³⁵S in Elliott's model with Majorana exchange, spin–orbit coupling and pairing: Casimir bounds

³⁵S is modelled as eight protons and eleven neutrons in the sd shell, a finite basis of six oscillator orbitals, outside ¹⁶O. In MeV,
H = −0.05 Q·Q − 0.5 M − Σl·s − 0.4 P,
where Q = Σ √(16π/5) r²Y₂ is Elliott's quadrupole operator within the shell (oscillator length 1), M sums the exchange of positions over all pairs, Σl·s is the spin–orbit coupling, and P is isovector pairing, which has the eigenvalue 6 on one fully coherent L = S = 0 pair. Bound the ground-state energy E.

Bounds are rounded outwards (lower ones down, upper ones up). Gaps come from the printed numbers.

E is at least the sum of the terms' separate minima, which group theory bounds. Q·Q = 4C − 3L(L + 1) ≤ 4C, with the SU(3) Casimir C = λ² + μ² + λμ + 3λ + 3μ. The orbital symmetry is a Young diagram of 19 boxes, with at most four columns (for the four spin–isospin states), the first two holding at least 11. Its greatest C comes from giving its rows to orbitals (n_z, n_x, n_y) in an extreme order, with λ = Σ(n_z − n_x) and μ = Σ(n_x − n_y). For [4 4 4 4 2 1],
4·(2,0,0) + 4·(1,1,0) + 4·(1,0,1) + 4·(0,2,0) + 2·(0,1,1) + (0,0,2) = (16, 14, 8), so (λ, μ) = (2, 6) and C = 76.
M is fixed by the diagram, as pairs in a row minus pairs in a column: 25 − 37 = −12.
The five diagrams are:
diagram | quanta | (λ, μ) | C | M | −0.2 C − 0.5 M
[4 4 4 4 2 1] | (16, 14, 8) | (2, 6) | 76 | −12 | −9.2
[4 4 4 3 3 1] | 4·(2,0,0) + 4·(1,1,0) + 4·(0,2,0) + 3·(1,0,1) + 3·(0,1,1) + (0,0,2) = (15, 15, 8) | (0, 7) | 70 | −14 | −7
[4 4 4 3 2 2] | 4·(2,0,0) + 4·(1,1,0) + 4·(0,2,0) + 3·(1,0,1) + 2·(0,1,1) + 2·(0,0,2) = (15, 14, 9) | (1, 5) | 49 | −16 | −1.8
[4 4 3 3 3 2] | 4·(2,0,0) + 4·(1,1,0) + 3·(1,0,1) + 3·(0,2,0) + 3·(0,1,1) + 2·(0,0,2) = (15, 13, 10) | (2, 3) | 34 | −19 | 2.7
[4 3 3 3 3 3] | 4·(2,0,0) + 3·(1,1,0) + 3·(1,0,1) + 3·(0,2,0) + 3·(0,1,1) + 3·(0,0,2) = (14, 12, 12) | (2, 0) | 10 | −24 | 10

Next, l·s is 1 in d5/2, 0 in s1/2 and −3/2 in d3/2. Filling in that order with protons and with neutrons, Σl·s ≤ [6·1 + 2·0] + [6·1 + 2·0 + 3·(−3/2)] = 15/2. The SO(5) quasi-spin Casimir gives P = (19 − v)(11 − v)/8 + [t(t + 1) − T(T + 1)]/2, when v nucleons of isospin t are unpaired. For T ≥ 3/2, its greatest values are 21 at (v, t, T) = (1, 1/2, 3/2), 37/2 at (1, 1/2, 5/2), 16 at (3, 3/2, 3/2), 29/2 at (3, 1/2, 3/2) and 27/2 at (3, 3/2, 5/2). Together, E ≥ −9.2 − 1·(15/2) − 0.4·21 = −25.1 MeV.

The density-matrix conditions DQG (⟨O†O⟩ ≥ 0 for O quadratic in the nucleon operators) and T1, T2 (⟨O†O + OO†⟩ ≥ 0 for cubic O), averaged over isospin with ⟨T²⟩ ≥ 15/4, treat the terms together. The caps Q·Q ≤ 304, M ≤ −12, Σl·s ≤ 15/2 and P ≤ 21 can be added to them. Gaps to the best upper bound are shares of the quadrupole energy's cap, 15.2 MeV, and the relaxations' means are uncertified.
method | bound | gap | ⟨Q·Q⟩ | ⟨M⟩ | ⟨Σl·s⟩ | ⟨P⟩ | time
separate minima | ≥ −25.10 | 54% | – | – | – | – | –
DQG | ≥ −23.09 | 41% | 350.56 | −10.45 | 1.39 | 23.48 | 70 ms
DQG, caps | ≥ −21.22 | 28% | 304.00 | −12.00 | 3.62 | 21.00 | 80 ms
DQG, T1, T2 | ≥ −21.49 | 30% | 339.74 | −10.66 | 1.41 | 21.05 | 0.9 s
DQG, T1, T2, caps | ≥ −20.45 | 23% | 302.62 | −12.00 | 2.92 | 21.00 | 0.8 s
Hartree–Fock | ≤ −13.07 | – | 243.68 | −12.45 | 1.92 | 13.00 | 0.2 s
diagonalization | ≤ −16.89 | – | 287.50 | −12.25 | 1.56 | 17.70 | 0.2 s

The DQG optimum exceeds Q·Q's cap by 46.56, M's cap by 1.55 and P's cap by 2.48. Adding one cap alone raises its bound to −22.08 for Q·Q, −21.47 for M and −22.64 for P, and the other changes nothing to these digits. With T1 and T2, the optimum exceeds Q·Q's cap by 35.74, M's cap by 1.34 and P's cap by 0.05. Bounding only the mean of T² admits states of lower isospin, for which these caps needn't hold. In the best trial state, the terms fall short of their caps by 0.05·(304 − 287.50) ≈ 0.83 MeV (Q·Q), 0.5·(−12 − (−12.25)) ≈ 0.13 MeV (M), 1·(7.5 − 1.56) ≈ 5.94 MeV (Σl·s) and 0.4·(21 − 17.70) ≈ 1.32 MeV (P). In all, −20.45 ≤ E ≤ −16.89 MeV, with the lower bound from the row for DQG, T1, T2 and caps, whose own certificate isn't printed. Since no other term can pass its cap, the ground state has ⟨Q·Q⟩ ≥ (16.89 − 0.5·(−12) − 1·(15/2) − 0.4·21)/0.05 ≥ 139.